The order of the low levels of HeH₅⁵⁺ (centred trigonal bipyramid, R = 2 bohr)

Two electrons move in the continuum around fixed nuclei: He and H(2) are the poles of a trigonal bipyramid and H(3), H(4) and H(5) its equator, all at a distance R from H(1) at its centre, where R = 2. In atomic units Ĥ = h₁ + h₂ + 1/r₁₂, with h = −∇²/2 − 1/r_H(1) − 2/r_He − 1/r_H(2) − 1/r_H(3) − 1/r_H(4) − 1/r_H(5). Energies omit the nuclear repulsion, 4·1/2 + 2/2 + 3·1/2.8284 + 3·2/2.8284 + 3·1/3.4641 + 2/4 ≈ 7.548. The point group is C3v, with H(1) at (0, 0, −0.29), He at (0, 0, 1.71), H(2) at (0, 0, −2.29) and H(3) at (2.00, 0, −0.29) and the others placed by symmetry. Levels are numbered 1¹A₁, 2¹A₁, … in each sector. How much of their order can be proved?

Bounds are rounded outwards (lower ones down, upper ones up). Gaps come from the printed numbers.

The states of h below −1.25 are counted by the eigenvalues above 1 of its Birman–Schwinger kernel. Expanding that in 1710 Sturmians, with a bound on the rest, shows that eigenvalue number 23 is at most 0.972, so there are only 22: 9×a₁ + 6×e + a₂. Gaussian orbitals |i⟩ approximate those, and 2×e + 3×a₁ more allow for correlation. Bounds on their residuals prove h ≥ Σ eᵢ|i⟩⟨i| − 1.25(1 − P), where P projects on all 29. These are the main ones used below, with their radius about the centre of charge, their mean inverse distance from each kind of centre (which shows where they sit) and their e:

orbital | √⟨r²⟩ | ⟨1/r_H(1)⟩ | ⟨1/r_He⟩ | ⟨1/r_H(2)⟩ | ⟨1/r_H(3)⟩ | e
1a₁ | 1.71 | 0.63 | 1.77 | 0.28 | 0.39 | −3.891
2a₁ | 1.51 | 1.10 | 0.73 | 0.50 | 0.49 | −3.276
1e | 2.02 | 0.59 | 0.43 | 0.37 | 0.58 | −2.638
3a₁ | 2.25 | 0.60 | 0.43 | 1.02 | 0.39 | −2.441
4a₁ | 2.3 | 0.72 | 0.40 | 0.35 | 0.55 | −2.230
2e | 2.4 | 0.46 | 0.55 | 0.31 | 0.43 | −2.002
3e | 2.5 | 0.48 | 0.37 | 0.39 | 0.42 | −1.873

Without repulsion a configuration has its bare energy, the sum of its e. A state with an electron outside P is only known to lie above −3.891 − 1.25 = −5.141, a ceiling on every bound from these orbitals. Bazley's projection restores part of the repulsion: by Cauchy–Schwarz, 1/r₁₂ is at least the operator that is (Q r₁₂ Q)⁻¹ on a set Q of configurations and 0 elsewhere, so that replacement lowers every level. Here Q holds all 841 products, and the true Ĥ in the same space gives upper bounds (53 s). Each gap is relative to the level's distance below the one-electron ion at −3.890.

level | leading configuration (uncertified) | its bare energy | lower | upper | gap
1¹A₁ | (1a₁)² 71% | −3.891 − 3.891 = −7.782 | −6.973 | −6.936 | 1.2%
1³A₁ | 1a₁ 2a₁ 98% | −3.891 − 3.276 = −7.167 | −6.724 | −6.715 | 0.32%
2¹A₁ | 1a₁ 2a₁ 61% | −3.891 − 3.276 = −7.167 | −6.461 | −6.382 | 3.2%
1³E | 1a₁ 1e 98% | −3.891 − 2.638 = −6.529 | −6.123 | −6.112 | 0.50%
1¹E | 1a₁ 1e 95% | −3.891 − 2.638 = −6.529 | −6.100 | −6.084 | 0.73%
2³A₁ | 1a₁ 3a₁ 96% | −3.891 − 2.441 = −6.332 | −5.984 | −5.973 | 0.53%
3¹A₁ | (2a₁)² 58% | −3.276 − 3.276 = −6.552 | −5.965 | −5.933 | 1.6%
4¹A₁ | 1a₁ 3a₁ 51% | −3.891 − 2.441 = −6.332 | −5.905 | −5.861 | 2.2%
3³A₁ | 1a₁ 4a₁ 98% | −3.891 − 2.230 = −6.121 | −5.739 | −5.726 | 0.71%
5¹A₁ | 1a₁ 4a₁ 90% | −3.891 − 2.230 = −6.121 | −5.715 | −5.692 | 1.3%
2³E | 2a₁ 1e 86% | −3.276 − 2.638 = −5.914 | −5.499 | −5.485 | 0.88%
3³E | 1a₁ 2e 61% | −3.891 − 2.002 = −5.893 | −5.455 | −5.435 | 1.3%
2¹E | 1a₁ 3e 68% | −3.891 − 1.873 = −5.764 | −5.441 | −5.421 | 1.3%
3¹E | 2a₁ 1e 58% | −3.276 − 2.638 = −5.914 | −5.427 | −5.396 | 2.1%
4³E | 1a₁ 3e 67% | −3.891 − 1.873 = −5.764 | −5.403 | −5.388 | 1.0%
4¹E | 1a₁ 2e 33% | −3.891 − 2.002 = −5.893 | −5.363 | −5.332 | 2.1%
4³A₁ | 2a₁ 3a₁ 95% | −3.276 − 2.441 = −5.717 | −5.305 | −5.288 | 1.2%

The same calculation puts every other level at −5.244 or above, so exactly 5·1 + 4·2 + 4·3 + 4·6 = 49 states lie lower, counting each level's spin and spatial degeneracy. The proved order is 1¹A₁ < 1³A₁ < 2¹A₁ < 1³E < 1¹E < 2³A₁ < 3¹A₁ < 4¹A₁ < 3³A₁ < 5¹A₁ < 2³E < {3³E, 2¹E, 3¹E, 4³E} < 4¹E < 4³A₁, with chains of overlapping enclosures in braces. Within braces, 3³E lies below 3¹E and 4³E; 2¹E lies below 4³E. Repulsion puts 2³A₁ below 3¹A₁, although 1a₁ 3a₁ starts 0.220 above (2a₁)².

Separate Temple–Lehmann bounds with correlated Gaussians narrow 1¹A₁ to [−6.94272, −6.94101], 1³A₁ to [−6.717385, −6.716605], 1³E to [−6.11494, −6.11351], 2³A₁ to [−5.9791, −5.9747] and 3³A₁ to [−5.7345, −5.7286].

Where one configuration makes up at least half of both a triplet and a singlet of the same symmetry, the best of these enclosures test Hund's rule. The means are those of the pure configuration in each spin:

configuration | levels | ⟨r₁₂⟩ | ⟨1/r₁₂⟩ | singlet − triplet | lower level
1a₁ 2a₁ | 1³A₁, 2¹A₁ | 2.41, 1.94 | 0.468, 0.761 | [0.255605, 0.335385] | triplet
1a₁ 1e | 1³E, 1¹E | 2.61, 2.48 | 0.433, 0.486 | [0.01351, 0.03094] | triplet
1a₁ 3a₁ | 2³A₁, 4¹A₁ | 3.21, 3.15 | 0.374, 0.450 | [0.0697, 0.1181] | triplet
1a₁ 4a₁ | 3³A₁, 5¹A₁ | 2.80, 2.76 | 0.404, 0.447 | [0.0136, 0.0425] | triplet
2a₁ 1e | 2³E, 3¹E | 2.52, 2.17 | 0.452, 0.589 | [0.058, 0.103] | triplet
1a₁ 3e | 4³E, 2¹E | 3.01, 3.00 | 0.380, 0.397 | [−0.053, −0.018] | singlet